Glauber dynamics of a lattice gas on the breathing kagome lattice

Every site of the breathing kagome lattice (each site has 2 up-triangle bonds and 2 down-triangle bonds) has a particle (●) or none (○). A configuration's weight has a factor 3 per up-triangle bond with both ends occupied and 1/2 per down-triangle bond with both ends occupied. At rate 1 each site is redrawn given the rest. Bound the generator's least nonzero decay rate Δ, for all large periodic systems whose sides are multiples of 6 cells.

All bounds and ranges are rounded outwards (lower limits down, upper ones up). The percentage width comes from the printed bounds.

Dobrushin's bound. A one-site difference between two coupled copies heals at rate 1. It spreads to a neighbour no faster than its influence, the total variation by which it changes that neighbour's law. So Δ ≥ 1 − Σ influence. Throughout, outside neighbours are treated as independent, even if shared or adjacent, which only adds cases. A site's law, as one neighbour (the partner) changes, with one row for each value of its odds:
other neighbours | odds ●:○ without the partner | P(●) if the partner is ●, ○ | influence
up-triangle bond:
up-triangle ●, down-triangle ●● | 3:4 | 9/13, 3/7 | 24/91
up-triangle ●, down-triangle ●○ | 3:2 | 9/11, 3/5 | 12/55
up-triangle ●, down-triangle ○○ | 3:1 | 9/10, 3/4 | 3/20
up-triangle ○, down-triangle ●● | 1:4 | 3/7, 1/5 | 8/35
up-triangle ○, down-triangle ●○ | 1:2 | 3/5, 1/3 | 4/15
up-triangle ○, down-triangle ○○ | 1:1 | 3/4, 1/2 | 1/4
down-triangle bond:
up-triangle ●●, down-triangle ● | 9:2 | 9/13, 9/11 | 18/143
up-triangle ●●, down-triangle ○ | 9:1 | 9/11, 9/10 | 9/110
up-triangle ●○, down-triangle ● | 3:2 | 3/7, 3/5 | 6/35
up-triangle ●○, down-triangle ○ | 3:1 | 3/5, 3/4 | 3/20
up-triangle ○○, down-triangle ● | 1:2 | 1/5, 1/3 | 2/15
up-triangle ○○, down-triangle ○ | 1:1 | 1/3, 1/2 | 1/6
Here 1 − (2·4/15 + 2·6/35) gives Δ ≥ 13/105.

Pairs. Minus the generator is a sum H of projectors hₓ = 1 − (conditional average over site x), which commute unless adjacent, so H² ≥ H + Σ{h,h′} over bonds. Also {h,h′} ≥ −c(h + h′), with c the two sites' maximal correlation given the rest. The largest distinct values:
bond | their odds without each other | joint weights | c²
up-triangle | 1:2, 1:2 | [[3,2], [2,4]] | 8²/(5·6·5·6) = 16/225
down-triangle | 3:2, 3:2 | [[9,12], [12,8]] | 72²/(21·20·21·20) = 36/1225
So the largest c on each bond equals the largest influence, and this gains nothing on Dobrushin.

The coefficient of h may depend on the other sites, which h leaves alone. An exact check shows {h,h′} + ah + a′h′ ≥ 0 with these a, listed by the site's odds without its partner, for partner ●, ○:
down-triangle bond: 9:2 → 0.12, 0.17; 9:1 → 0.08, 0.12; 3:2 → 0.15, 0.2; 3:1 → 0.14, 0.19; 1:2 → 0.11, 0.15; 1:1 → 0.14, 0.19
up-triangle bond: 3:4 → 0.28, 0.25; 3:2 → 0.28, 0.18; 3:1 → 0.28, 0.1; 1:4 → 0.24, 0.29; 1:2 → 0.29, 0.26; 1:1 → 0.31, 0.21
Over its bonds, a site's a add up, for example, to 2·0.12 + 2·0.28 = 0.8 amid up-triangle ●●, down-triangle ●●; 0.17 + 0.08 + 2·0.28 = 0.81 amid up-triangle ●●, down-triangle ●○; 2·0.15 + 0.25 + 0.24 = 0.79 amid up-triangle ●○, down-triangle ●●; 0.2 + 0.14 + 0.18 + 0.29 = 0.81 amid up-triangle ●○, down-triangle ●○; 2·0.19 + 0.1 + 0.31 = 0.79 amid up-triangle ●○, down-triangle ○○; 0.15 + 0.14 + 2·0.26 = 0.81 amid up-triangle ○○, down-triangle ●○; 2·0.19 + 2·0.21 = 0.8 amid up-triangle ○○, down-triangle ○○. The largest possible sum is 0.81, so Δ ≥ 0.19.

Clusters. A semidefinite program shares the products in H² among the bonds and the connected sets of k sites, so that each set's Σb{h,h′} + Σah is ≥ 0 for every boundary. Then Δ ≥ 1 − Σa, summed over the sets that contain a site.
k | shapes | boundary cases | Δ ≥ (each a constant) | Δ ≥ (each a depends on the neighbours) | unknowns in the latter | seconds
2 | 2 | 42 | 0.123 | 0.215 | 24 | 0.02
3 | 3 | 206 | 0.341 | 0.369 | 87 | 0.2
4 | 4 | 786 | 0.345 | 0.371 | 168 | 5
Without the positive products of non-neighbours, k = 4 gives 0.370.

Upper bound. Δ ≤ ⟨H²⟩/⟨H⟩ for any test function. Take Σεₓuₓ, with u = 1, 0 on ●, ○ and ε having phases in multiples of π/3 whose differences have mean cosine 1 on up-triangle bonds and −1/2 on down-triangle bonds (averaging over the pattern's symmetric images gives every such bond that mean). With dₓ = hₓuₓ, the ratio is 1 + 2Σ_bonds Re(ε*ε′)⟨dd′⟩/Σ_sites |ε|²⟨d²⟩. Each average lies between its extremes over all boundary conditions of a surrounding patch:
patch | ⟨d²⟩ | ⟨dd′⟩ up-triangle | ⟨dd′⟩ down-triangle | Δ ≤
7 sites (0.01 s) | 0.159 to 0.203 | −0.0491 to −0.0334 | 0.0191 to 0.0288 | 0.577
10 sites (0.01 s) | 0.169 to 0.202 | −0.0489 to −0.0365 | 0.0199 to 0.0286 | 0.541
14 sites (0.03 s) | 0.183 to 0.2 | −0.0484 to −0.0402 | 0.0219 to 0.0281 | 0.489
20 sites (0.6 s) | 0.187 to 0.199 | −0.0475 to −0.0437 | 0.0245 to 0.0272 | 0.438
Per cell, the last is 1 + (−6·0.0437 − 3·0.0245)/(3·0.199). So 0.371 ≤ Δ ≤ 0.438, a width of 15% of the upper bound.